From D towards DQG, one inequality at a time: quartet GaSi at 4.8 Å, (7e, 8o)

The bond is stretched from 2.42 to 4.8 Å. H is the Coulomb Hamiltonian of 7 electrons in the 8 natural orbitals of a ⁴A₂ CASSCF/def2-SVP solution, with 19 inner orbitals (10 a₁, 1 a₂, 4 b₁, 4 b₂) kept full. This finite model is defined by its integrals in double precision, and its lower bounds say nothing about the continuum.

Orbitals (C2v labels):
1 (a₁): Si 3sσ
2 (a₁): Ga 4sσ
3 (a₁): Ga 4pσ
4 (b₂), 5 (b₁): Si 3pπ
6 (a₁): Si 3pσ
7 (b₁), 8 (b₂): Ga 4pπ

The determinant Φ with occupations |22111000⟩ and unpaired spins up lies at −2211.7242 hartree. E is H's lowest quartet eigenvalue, in millihartree (mEh) from there, and −E will be called the correlation energy. Starting from the D lower bound, how much does each short violated inequality of type Q or G buy?

Energy bounds are rounded outwards (lower ones down, upper ones up). The gaps and percentages that follow come from the printed numbers.

⟨H⟩ is linear in the one- and two-electron density matrices (the moments), so its minimum under conditions that every state obeys is a lower bound, here certified in interval arithmetic. The minimizing moments are called the optimum. With annihilators a, occupations n = a†a and their total N, ⟨B†B⟩ ≥ 0 for any linear combination B of monomials aa (D), a†a† (Q) or a†a (G). With S_z = S = 3/2, the sum rules are ⟨X(N↑ − 5)⟩ = ⟨X(N↓ − 2)⟩ = ⟨XS₊⟩ = 0 for X = 1 or a†a.

Full CI (352 ⁴A₂ functions) gives a state Ψ with the leading weights |22111000⟩ 0.942, |20111020⟩ 0.018, |20111002⟩ 0.018, |02111200⟩ 0.015, |12111100⟩ 0.0061, |02211100⟩ 0.00061 and occupations 1.962, 1.927, 1.000, 1.000, 1.000, 0.038, 0.037, 0.037. Ψ proves E ≤ −36.793 and is numerically exact, so a lower bound's gap to that is its own slack. D gives E ≥ −2764.7, a gap of 7414% of the correlation energy, and DQG gives E ≥ −37.551 (2.1%, in 0.6 s). Each step below finds a few monomials that expose a violation in the last optimum, imposes the condition on all their combinations (a small block of its matrix), and minimizes again. Progress is given as a share of the way from D to DQG. Moments are uncertified, and those of the D optimum include the occupations 3.445, 3.465, 0.040, 0.002, 0.002, 0.044, 0.002, 0.002.

Step 1. The optimum violates G on orbitals 1 [Si 3sσ] and 2 [Ga 4sσ]. For B = a†₂↑a₁↑, B†B = n₁↑(1−n₂↑) = n₁↑ − n₁↑n₂↑ has the mean 0.036 in Ψ, but −7.299 in that optimum. Then E ≥ −2276.1, up by 488.6, and 18% of the way.

Step 2. The optimum violates G on orbitals 1 [Si 3sσ] and 2 [Ga 4sσ]. For B = a†₁↑a₂↓, B†B = (1−n₁↑)n₂↓ = n₂↓ − n₁↑n₂↓ has the mean 0.015 in Ψ, but −3.816 in that optimum. Then E ≥ −2072.0, up by 204.1, and 25% of the way.

Step 3. The optimum violates G on orbitals 2 [Ga 4sσ] and 6 [Si 3pσ]. For B = a†₂↑a₆↑, B†B = (1−n₂↑)n₆↑ = n₆↑ − n₂↑n₆↑ has the mean 0.001 in Ψ, but −5.027 in that optimum. Then E ≥ −2023.3, up by 48.7, and 27% of the way.

Step 4. The optimum violates G on orbitals 1 [Si 3sσ] and 8 [Ga 4pπ]. For B = a†₁↑a₈↑, B†B = (1−n₁↑)n₈↑ = n₈↑ − n₁↑n₈↑ has the rounded mean 0.000 in Ψ, but −4.148 in that optimum. Then E ≥ −2022.4, up by 0.9, and 27% of the way.

Step 5. The optimum violates G on orbitals 1 [Si 3sσ] and 7 [Ga 4pπ]. For B = a†₁↑a₇↑, B†B = (1−n₁↑)n₇↑ = n₇↑ − n₁↑n₇↑ has the rounded mean 0.000 in Ψ, but −4.215 in that optimum. Then E ≥ −1961.8, up by 60.6, and 29% of the way.

Step 6. The optimum violates G on orbitals 2 [Ga 4sσ] and 4 [Si 3pπ]. For B = a†₂↑a₄↑, B†B = (1−n₂↑)n₄↑ = n₄↑ − n₂↑n₄↑ has the mean 0.036 in Ψ, but −4.919 in that optimum. Then E ≥ −1961.4, up by 0.4, and 29% of the way.

Step 7. The optimum violates G on orbitals 2 [Ga 4sσ] and 5 [Si 3pπ]. For B = a†₂↑a₅↑, B†B = (1−n₂↑)n₅↑ = n₅↑ − n₂↑n₅↑ has the mean 0.036 in Ψ, but −5.023 in that optimum. Then E ≥ −1928.0, up by 33.4, and 31% of the way.

Step 8. The optimum violates G on orbitals 1 [Si 3sσ] and 3 [Ga 4pσ]. For B = a†₁↑a₃↑, B†B = (1−n₁↑)n₃↑ = n₃↑ − n₁↑n₃↑ has the mean 0.016 in Ψ, but −5.149 in that optimum. Then E ≥ −1720.1, up by 207.9, and 38% of the way.

Step 9. The optimum violates G on orbitals 6 [Si 3pσ] and 8 [Ga 4pπ]. For B = a†₆↑a₈↑, B†B = (1−n₆↑)n₈↑ = n₈↑ − n₆↑n₈↑ has the mean 0.018 in Ψ, but −3.109 in that optimum. Then E ≥ −1719.9, up by 0.2, and 38% of the way.

Step 10. The optimum violates G on orbitals 6 [Si 3pσ] and 7 [Ga 4pπ]. For B = a†₆↑a₇↑, B†B = (1−n₆↑)n₇↑ = n₇↑ − n₆↑n₇↑ has the mean 0.018 in Ψ, but −3.229 in that optimum. Then E ≥ −1674.9, up by 45.0, and 40% of the way.

Some later steps, taken in the same way:
step | type | the block's lowest eigenvalue | E ≥ | of the way | gap over −E
15 | G | −0.88 | −1638.0 | 41% | 4352%
20 | G | −1.4 | −1340.5 | 52% | 3543%
30 | G | −0.63 | −1283.6 | 54% | 3389%
40 | G | −0.56 | −1271.1 | 55% | 3355%

At step 10, withdrawing the block of step 1, 2, 3, 4, 5, 6, 7, 8, 9 or 10 would cost 791.9, 19.9, 307.5, 328.2, 328.2, 198.1, 198.4, 253.0, 45.2 or 45.0 mEh. After step 40, the whole matrices still have an eigenvalue of −0.65 in Q and −2.9 in G.